Lowest energy at 10 flux quanta per cell in a hexagonal lattice with plane group p3m1

A spinless charge in the infinite plane has H = (−i∇ − A)² + V, with

V = 0.05 C₁ + 0.05 C₂
C₁ = cos x + cos y + cos(x − y)
C₂ = sin 2x − sin 2y − sin(2x − 2y)

The coordinates are the phases bᵢ·r of the cell's reciprocal basis, so ∇² = ∂x² + ∂x∂y + ∂y², with energies in units of ħ²b₁²/2m. Reciprocal vectors G = (h, j) have integer entries, and |G|² = h² + hj + j². Lengths are in units of 1/b₁. The field B = curl A is uniform, and B times the cell's area is 2π × 10. Bound the bottom E₀ of the spectrum.

Bounds are rounded outwards (lower ones down, upper ones up) unless marked ≈, and the factors exp(−X/2) and √(1 − exp(−X)) below are rounded up. Percentages come from the printed numbers.

The cell's area is 4π²/√0.75, so B ≈ 1.3783222, and without V the Landau levels are (2n + 1)B. Term by term V ≥ −(0.05×3 + 0.05×3) = −0.3, and subdividing the cell proves V ≥ v = −0.205. Hence E₀ ≥ B + v ≥ 1.1733. By the diamagnetic inequality, E₀ is also at least its value with no field, which plane waves put above −0.0046. To mix the two, let K = (−i∇ − A)² ≥ B and write H = 0.9K + (0.1K + V). The bracket is at least the bottom of −0.1∇² + V, which plane waves put above −0.0343. So E₀ ≥ 0.9B − 0.0343 ≥ 1.2061, better than either.

Let P project on the lowest Landau level. It turns a wave exp(iG·r) into exp(−X/2) times a unitary, with X = |G|²/2B. These are the waves of V and V²:

wave | G² | sum of coefficients' sizes ≤ | X | exp(−X/2) ≤
C₁ | 1 | 3 | 0.3628 | 0.835
C₂ | 4 | 3 | 1.451 | 0.485
C₃ = sin x − sin y − sin(x − y) | 1 | 3 | 0.363 | 0.835
C₄ = cos(2x − y) + cos(x − 2y) + cos(x + y) | 3 | 3 | 1.088 | 0.581
C₅ = cos 2x + cos 2y + cos(2x − 2y) | 4 | 3 | 1.45 | 0.485
C₆ = sin(3x − 2y) − sin(3x − y) + sin(2x − 3y) − sin(2x + y) − sin(x − 3y) + sin(x + 2y) | 7 | 6 | 2.54 | 0.281
C₇ = sin 3x − sin 3y − sin(3x − 3y) | 9 | 3 | 3.26 | 0.196
C₈ = cos(4x − 2y) + cos(2x − 4y) + cos(2x + 2y) | 12 | 3 | 4.35 | 0.114
C₉ = cos 4x + cos 4y + cos(4x − 4y) | 16 | 3 | 5.804 | 0.055

So ‖PVP‖ ≤ 0.15×0.835 + 0.15×0.485 = 0.198. Each wave leaks out of the level with amplitude √(1 − exp(−X)), so the squared coupling to higher levels is at most (0.15×0.552 + 0.15×0.876)² ≤ 0.0459. It's also at most ‖PV²P‖, and
V² = 0.0075 + 0.0025 C₁ + 0.0025 C₃ + 0.0025 C₄ − 0.00125 C₅ − 0.0025 C₆ + 0.0025 C₇ + 0.0025 C₈ − 0.00125 C₉
makes that at most 0.0075 + 0.0075×0.835 + 0.0075×0.835 + 0.0075×0.581 + 0.00375×0.485 + 0.015×0.281 + 0.0075×0.196 + 0.0075×0.114 + 0.00375×0.055 ≤ 0.0330. The two blocks of H are at least B − 0.198 ≥ 1.18032 and 3B + v ≥ 3.92996. The 2×2 matrix with that diagonal and squared coupling 0.033 gives E₀ ≥ 1.1683, which is no improvement. From above, the level's Gaussian state damps each wave by exp(−X). Centred at (2/3, 4/3)π, where C₁ ≈ −1.500 and C₂ ≈ −2.598, it gives E₀ ≤ 1.2958.

The unitaries for (1, 0) and (0, 1) commute up to exp(±2πi × 1/10), so they reduce to 10×10 clock and shift matrices, times phases exp(iθ₁) and exp(iθ₂). Now let P keep N levels. At each θ, Ritz's method gives an upper bound. Any E < (2N + 1)B + v is a lower one if no eigenvalue falls below it on subtracting [PV²P − (PVP)²]/[(2N + 1)B + v − E] (Schur). The best state's energy is stationary in θ, so a grid of half-spacing δ misses it by at most ½Σ|V(G)|(|h| + |j|)²δ² ≈ 0.750δ², an allowance that the lower bounds include.

N | (2N + 1)B + v | E₀ ≥ | E₀ ≤ | width/(B − E₀) | allowance for θ | time
1 | 3.93 | 1.2891 | 1.2912 | 2.4% | 2.5×10⁻⁵ | 1.6 s
2 | 6.69 | 1.28963 | 1.29010 | 0.53% | 2.5×10⁻⁵ | 2.2 s
4 | 12.20 | 1.289712 | 1.289763 | 0.058% | 2.5×10⁻⁵ | 4.6 s
8 | 23.23 | 1.289713 | 1.289739 | 0.029% | 2.5×10⁻⁵ | 15 s

So 1.289713 ≤ E₀ ≤ 1.289739, and the lattice lowers the energy by between 0.088583 and 0.088610. The lowest level's upper bound alone finds 98% of the proved 0.088583. At other fields:

flux quanta | B | E₀ | B − E₀
0 | 0 | [−0.0046, −0.0045] | [0.0045, 0.0046]
5 | 0.68916 | [0.6301, 0.6303] | [0.0588, 0.0591]
10 | 1.3783222 | [1.289713, 1.289739] | [0.088583, 0.088610]
20 | 2.75664 | [2.6292, 2.6294] | [0.1272, 0.1275]